Consistent marginals for the spin-3/2 Heisenberg chain with three-site exchange

Each site n ∈ ℤ has a spin Sₙ of length 3/2 (ħ = 1), and

H = Σₙ [Sₙ·Sₙ₊₁ + 0.05 {Sₙ·Sₙ₊₁, Sₙ₊₁·Sₙ₊₂}],

where braces are an anticommutator. Bound the ground-state energy per site, e, by requiring a cluster's density matrix to look translation invariant.

Gaps and percentages come from the printed, rounded numbers.

On S₁…S₅, sharing each term equally among its copies gives

K = (1/4) (S₁·S₂ + S₂·S₃ + S₃·S₄ + S₄·S₅) + (1/60) ({S₁·S₂, S₂·S₃} + {S₂·S₃, S₃·S₄} + {S₃·S₄, S₄·S₅}),

whose translates add up to H. The lowest sectors of K begin at −2.049 for total spin ½ (20 multiplets), −2.24041 for 3/2 (34) and −1.979 for 5/2 (36). So e ≥ −2.2405 (bounds are verified and rounded outwards). Averaged over translations, the true state has the same reduced density matrix (marginal) on S₁…S₄ and S₂…S₅, and minimizing ⟨K⟩ under that condition raises the bound to −2.1437. To see what matters, each row below requires one more operator to have the same mean on all its copies in the cluster. Each was picked for its gain and simplicity, from up to 13 tried at that step.

operator | copies' means in the previous optimal density matrix | e ≥ | part of the full gain so far
Sₙ·Sₙ₊₁ | −3.41, −2.13, −2.13, −3.41 | −2.14451 | 99%

The multipliers of these conditions add terms that cancel between translates. Rounded, they give the certificate

K′ = 0.16 S₁·S₂ + 0.34 S₂·S₃ + 0.34 S₃·S₄ + 0.16 S₄·S₅ + 0.02 {S₁·S₂, S₂·S₃} + 0.01 {S₂·S₃, S₃·S₄} + 0.02 {S₃·S₄, S₄·S₅}.

The lowest sectors of K′ begin at −2.088 for total spin ½, −2.15034 for 3/2 and −2.051 for 5/2. So e ≥ −2.1504. The last row's −2.14451 uses the multipliers before rounding, and the full −2.1437 uses all the conditions, in separate certificates.

Matrix-product states of bond dimension χ give e ≤ −2.023 (χ = 2), −2.084 (χ = 4), −2.101 (χ = 8) and −2.104 (χ = 16 to 32). The best product state found has −1.744, so the correlation energy is about 0.360. The table's three lower bounds impose no condition, equal means for the terms of H, and equal marginals. The gap from the third to −2.104 is given relative to the correlation energy.

cluster | states | no condition | terms of H | marginals | gap | time
S₁S₂S₃ | 64 | −2.198 | −2.198 | −2.198 | 26% | 0.08 s
S₁…S₄ | 256 | −2.501 | −2.198 | −2.198 | 26% | 0.2 s
S₁…S₅ | 1024 | −2.2405 | −2.1443 | −2.1437 | 11% | 0.3 s
S₁…S₆ | 4096 | −2.292 | −2.144 | −2.1437 | 11% | 3 s

Hence −2.1437 ≤ e ≤ −2.104. The lower bound comes from the marginals on S₁…S₅, by a separate certificate that is not printed. On S₁…S₆, operators outside H close 0.8% of the gap left at −2.144.

uncertified mean | optimum on 5 spins | on 6 | trial state
Sₙ·Sₙ₊₁ | −2.857 | −2.857 | −2.795
{Sₙ·Sₙ₊₁, Sₙ₊₁·Sₙ₊₂} | 14.260 | 14.260 | 13.811

The optimum has entropy 2.00 bits on S₁…S₅ but 2.51 on S₁…S₄, a drop that no translation-invariant state can have. On S₁…S₆ the drop is 2.0 bits.

With coefficient g on O = {Sₙ·Sₙ₊₁, Sₙ₊₁·Sₙ₊₂}, equal marginals within S₁…S₅ and freshly optimized trial states with χ ≤ 16 give:

g | e ≥ | e ≤ | product state | gap | ⟨O⟩ at the optimum | in the trial state
0.025 | −2.516 | −2.461 | −1.997 | 12% | 15.207 | 14.536
0.05 | −2.1437 | −2.104 | −1.744 | 11% | 14.260 | 13.801
0.075 | −1.8792 | −1.8759 | −1.4906 | 0.86% | 2.917 | 0.979
0.1 | −1.986 | −1.966 | −1.281 | 2.9% | −8.048 | −6.722
0.15 | −2.500 | −2.419 | −1.519 | 9.0% | −11.387 | −10.392